Lower bounds from smaller clusters, for a biexciton with hole mass 8 and electron mass 1 in a plane

Four point charges move in a continuous plane, with H = Σ pᵢ²/2mᵢ + Σᵢ<ⱼ qᵢqⱼ/rᵢⱼ and ħ = 1. Particles 1 to 4 have charges +1, +1, −1, −1 and masses 8, 8, 1, 1. E is the bottom of the spectrum, at zero total momentum, with identical particles symmetric in space. Labels such as 13 name groups of particles. Bound E by splitting H.

Bounds are rounded outwards (lower ones down, upper ones up). Gaps, and percentages of them, come from the printed numbers.

If H is split into pieces, E is at least the sum of their ground energies. An attraction −g/r with kinetic energy νk²/2, where the momentum k is conjugate to the separation, has the ground energy −2g²/ν. An isolated pair has ν = 1/mᵢ + 1/mⱼ:
attracting pairs | g | ν | energy alone
13, 14, 23, 24 | 1 | 1.125 | −16/9

Drop the repulsions (12, 34) and divide each particle's kinetic energy equally among its attractions. Rounded down, the pairs get ν₁₃ = ν₁₄ = ν₂₃ = ν₂₄ = 0.5625, so E ≥ −2[4 × 1/0.5625] ≥ −14.223. Tuning the shares was found to gain under 1%.

At zero total momentum p₁ can be eliminated, and any combination Σcₙpₙ with cⱼ − cᵢ = 1 (and c₁ = 0) is conjugate to the separation of i and j. A semidefinite program picks
k₁₃ = 0.29p₂ + p₃ + 0.17p₄, ν₁₃ = 0.725
k₁₄ = 0.29p₂ + 0.17p₃ + p₄, ν₁₄ = 0.725
k₂₃ = −0.29p₂ + 0.71p₃ − 0.12p₄, ν₂₃ = 0.725
k₂₄ = −0.29p₂ − 0.12p₃ + 0.71p₄, ν₂₄ = 0.725
To three decimals, Σνk² is 0.244p₂² + 1.122p₃² + 1.122p₄² + 0.244p₂·p₃ + 0.244p₂·p₄ + 0.246p₃·p₄, and twice the kinetic energy is 0.25p₂² + 1.125p₃² + 1.125p₄² + 0.25p₂·p₃ + 0.25p₂·p₄ + 0.25p₃·p₄. Unrounded, the latter minus the former is positive semidefinite. So E ≥ −2[4 × 1/0.725] ≥ −11.035.

A triple can also keep part of a repulsion. Each takes a positive part of the kinetic form, which fixes its three ν (rounded here, with their shares of the isolated values; the rest of each is spent in triples that lack that pair). Its energy is at least inf (hφ)/φ for its Hamiltonian h and any φ > 0 (Barta). Here log φ is a polynomial of 255 terms in compactified distances, and Bernstein expansions verify the infimum. With optimized shares:
134 (and likewise 234): potential −0.39/r₁₃ − 0.39/r₁₄ + 0.5/r₃₄, with ν₁₃ = 0.3095 (28%), ν₁₄ = 0.3095 (28%), ν₃₄ = 0.1576 (7.9%). Its pair 13 alone would have −0.9829, and the triple is above −0.9970.
123 (and likewise 124): potential −0.61/r₁₃ − 0.61/r₂₃ + 0.5/r₁₂, with ν₁₃ = 0.7197 (64%), ν₂₃ = 0.7197 (64%), ν₁₂ = 0.0287 (11%). Its pair 13 alone would have −1.034, and the triple is above −1.5220.
So E ≥ −2 × 0.9970 − 2 × 1.5220 ≥ −5.038.

From above, 200 correlated Gaussians give E ≤ −4.098, in ball arithmetic. Relative to that energy:
pieces | E ≥ | gap | seconds
pairs, equal shares | −14.223 | 247% | –
pairs, mixed momenta | −11.035 | 169% | 0.01
triples | −5.038 | 23% | 74
Thus −5.038 ≤ E ≤ −4.098, from the row for triples. Triples close 86% of the gap that pairs leave.

The rest is uncertified. The triples' own trial energies add up to −4.988, so up to about 5.3% of their gap comes from bounding them, and the rest from the splitting. With the repulsions dropped, the best triples would give about −10.3. In the Gaussian state the repulsion is 1.77 (12) and 1.69 (34), or 50% of the pairs' gap of 6.937. Each triple's mean in that state exceeds its bound. The last column is the loss, relative to |E|, of the best splitting without that triple and its copies.
triple | mean | excess, over all copies | loss without it
134 (×2) | −0.6609 | 0.6722 | 33%
123 (×2) | −1.3885 | 0.2670 | 72%

The relaxations' optimal ⟨1/r⟩, beside the Gaussian state's:
pairs | coupling | pairs' optimum | triples' optimum | Gaussians
12 | +1 | dropped | 1.7 | 1.77
13, 14, 23, 24 | −1 | 5.52 | 3.2 | 2.91
34 | +1 | dropped | 1.0 | 1.69